Temple's bound for H₅⁴⁺ as a piece of the face-centred cubic lattice

Nuclei 1–5, each of charge 1, are fixed at (0,0,0), (0,1,1), (1,1,0), (2,1,1) and (3,2,1), in units of 2.5/√2. An electron in ℝ³, at distances r₁, …, r₅ from them, has H = −½Δ − 1/r₁ − … − 1/r₅ in atomic units. We enclose its ground energy E from a trial function's mean ⟨H⟩ and variance σ².

Bounds are rounded outwards (lower ones down, upper ones up), and gaps come from the printed numbers. Each basis's ⟨H⟩ and Eckart's numerator are rounded up, and ρ and Eckart's denominator down.

The point group is C₁, and no two sites are equivalent. The distances, which the sums use unrounded, are
site | to 1 | to 2 | to 3 | to 4 | to 5 | others' charge/distance, summed | ⟨H⟩ in its 1s orbital
1 | 0 | 2.5 | 2.5 | 4.33 | 6.61 | 1.18 | −1.66
2 | 2.5 | 0 | 2.5 | 3.54 | 5.59 | 1.26 | −1.74
3 | 2.5 | 2.5 | 0 | 2.5 | 4.33 | 1.43 | −1.90
4 | 4.33 | 3.54 | 2.5 | 0 | 2.5 | 1.31 | −1.79
5 | 6.61 | 5.59 | 4.33 | 2.5 | 0 | 0.961 | −1.45

If ρ is at most the next level, then ⟨(H−E)(H−ρ)⟩ ≥ 0, so E ≥ ⟨H⟩ − σ²/(ρ − ⟨H⟩) once ⟨H⟩ < ρ. Birman–Schwinger with N Sturmian shells on each of the 5 sites and a bounded tail certifies these floors under the first three levels:
N | lowest | second | third | time
2 | −2.81 | −2.76 | −2.72 | 20 ms
4 | −2.15 | −1.93 | −1.78 | 40 ms
6 | −2.08 | −1.81 | −1.62 | 0.2 s
8 | −2.06 | −1.79 | −1.59 | 1.0 s
9 | −2.055 | −1.781 | −1.583 | 2.4 s
So take ρ = −1.79.

As a first trial function u, add up
4e^(−r₁²);
e^(−0.12r₂²) + 5e^(−r₂²);
2e^(−0.12r₃²) + 10e^(−r₃²);
e^(−0.12r₄²) + 5e^(−r₄²);
e^(−r₅²).
With T = −½Δ and V = T − H, normalized u has ⟨T⟩ = 0.443, ⟨V⟩ = 2.380, ‖Tu‖² = 0.8278, 2⟨Tu,Vu⟩ = 3.2291 and ⟨V²⟩ = 6.6416. So ⟨H⟩ is in [−1.937, −1.936] and σ² = ‖Hu‖² − ⟨H⟩² ≈ 0.8278 − 3.2291 + 6.6416 − 3.7503, from unrounded integrals, is at most 0.490, which gives E ≥ −1.937 − 0.490/0.146 ≥ −5.30.

Now give each site Gaussians with exponents 0.025×2.5ʲ, j = 0–31 for s, 1–10 for p, 1–6 for d and 2–4 for f; the interval integrals take 7.9 s. Temple uses the Ritz vector, and Lehmann's bound is Temple's maximized over the basis, which grows in j or in angular momentum, whichever gives the smaller σ². The split is the percentage of σ² within 0.12 of a site, from 0.12 to 1.2, and beyond 1.2 (uncertified).
basis | size | ⟨H⟩ | σ² ≤ | split | Temple | Lehmann | its gap/(−E)
s, j≤3 | 20 | −1.970 | 0.377 | 36/51/13 | −4.07 | −3.92 | 95%
s, j≤6 | 35 | −2.016 | 0.257 | 73/18/9 | −3.16 | −3.00 | 48%
s, j≤10 | 55 | −2.018 | 0.0870 | 50/24/26 | −2.40 | −2.36 | 17%
sp, j≤10 | 205 | −2.046 | 0.0428 | 93/3/4 | −2.22 | −2.21 | 8.0%
sp, j≤15 | 230 | −2.0469 | 0.00703 | 59/18/23 | −2.075 | −2.073 | 1.3%
sp, j≤20 | 255 | −2.0469 | 0.00332 | 14/39/47 | −2.060 | −2.059 | 0.59%
spd, j≤20 | 405 | −2.04780 | 0.000652 | 66/19/15 | −2.0504 | −2.0502 | 0.12%
spd, j≤25 | 430 | −2.047804 | 0.000282 | 21/44/35 | −2.04890 | −2.04868 | 0.043%
spdf, j≤25 | 535 | −2.047832 | 7.87×10⁻⁵ | 62/21/17 | −2.04814 | −2.04808 | 0.012%
spdf, j≤31 | 565 | −2.0478325 | 3.83×10⁻⁵ | 22/44/34 | −2.047982 | −2.047924 | 0.0045%
In the last row Temple's bound is 3.83×10⁻⁵/0.258 ≈ 0.00015 under ⟨H⟩, and beats the Sturmian floor −2.055.

Raising the top exponent from 238 to 23283 divides σ² by 6.1 and lifts Temple's bound by 0.15, while the unrounded ⟨H⟩ moves by 6×10⁻⁶. A missing cusp costs variance in proportion to (charge × ψ)² at the site. The best ψ has |ψ| = 0.20 at {1}, |ψ| = 0.26 at {2}, |ψ| = 0.44 at {3}, |ψ| = 0.23 at {4} and |ψ| = 0.036 at {5}, which, counting every site, predicts shares of 11%, 19%, 54%, 15% and <1%; within 0.12 of the sites, the row sp, j≤10 has 11%, 19%, 56%, 14% and <1% (rounded to total 100%).

Leaving out some of the 565 functions moves the two unrounded bounds as follows:
left out | ⟨H⟩ rises by | Lehmann falls by
j>10 | 6.2×10⁻⁶ | 0.15
exponents up to 0.0625 | 5.0×10⁻⁷ | 6.7×10⁻⁶
p | 0.0016 | 0.022
d | 0.00053 | 0.0064
f | 2.8×10⁻⁵ | 0.00059
those on {1} | 0.0055 | 0.011
those on {2} | 0.0096 | 0.020
those on {3} | 0.029 | 0.27
those on {4} | 0.0077 | 0.0066
those on {5} | 0.00022 | 0.00068

The second level's floor from N = 2, −2.76, is under E itself and can't serve as ρ. With ρ = −1.93 from N = 4, Temple's last gap would be 0.00033 in place of 0.00015. Lehmann's method with two levels under ρ = −1.59 gives E ≥ −2.047884. Its floor for the second level, with the second Ritz value, puts that level in [−1.77012, −1.77000], which is [0.27771, 0.27789] above E. By Eckart's inequality, at most (⟨H⟩ − E)/(ρ − E) ≤ 5.2×10⁻⁵/0.257 ≤ 0.00021 of the last Ritz vector's squared norm lies outside the true state. Altogether −2.047884 ≤ E ≤ −2.0478325.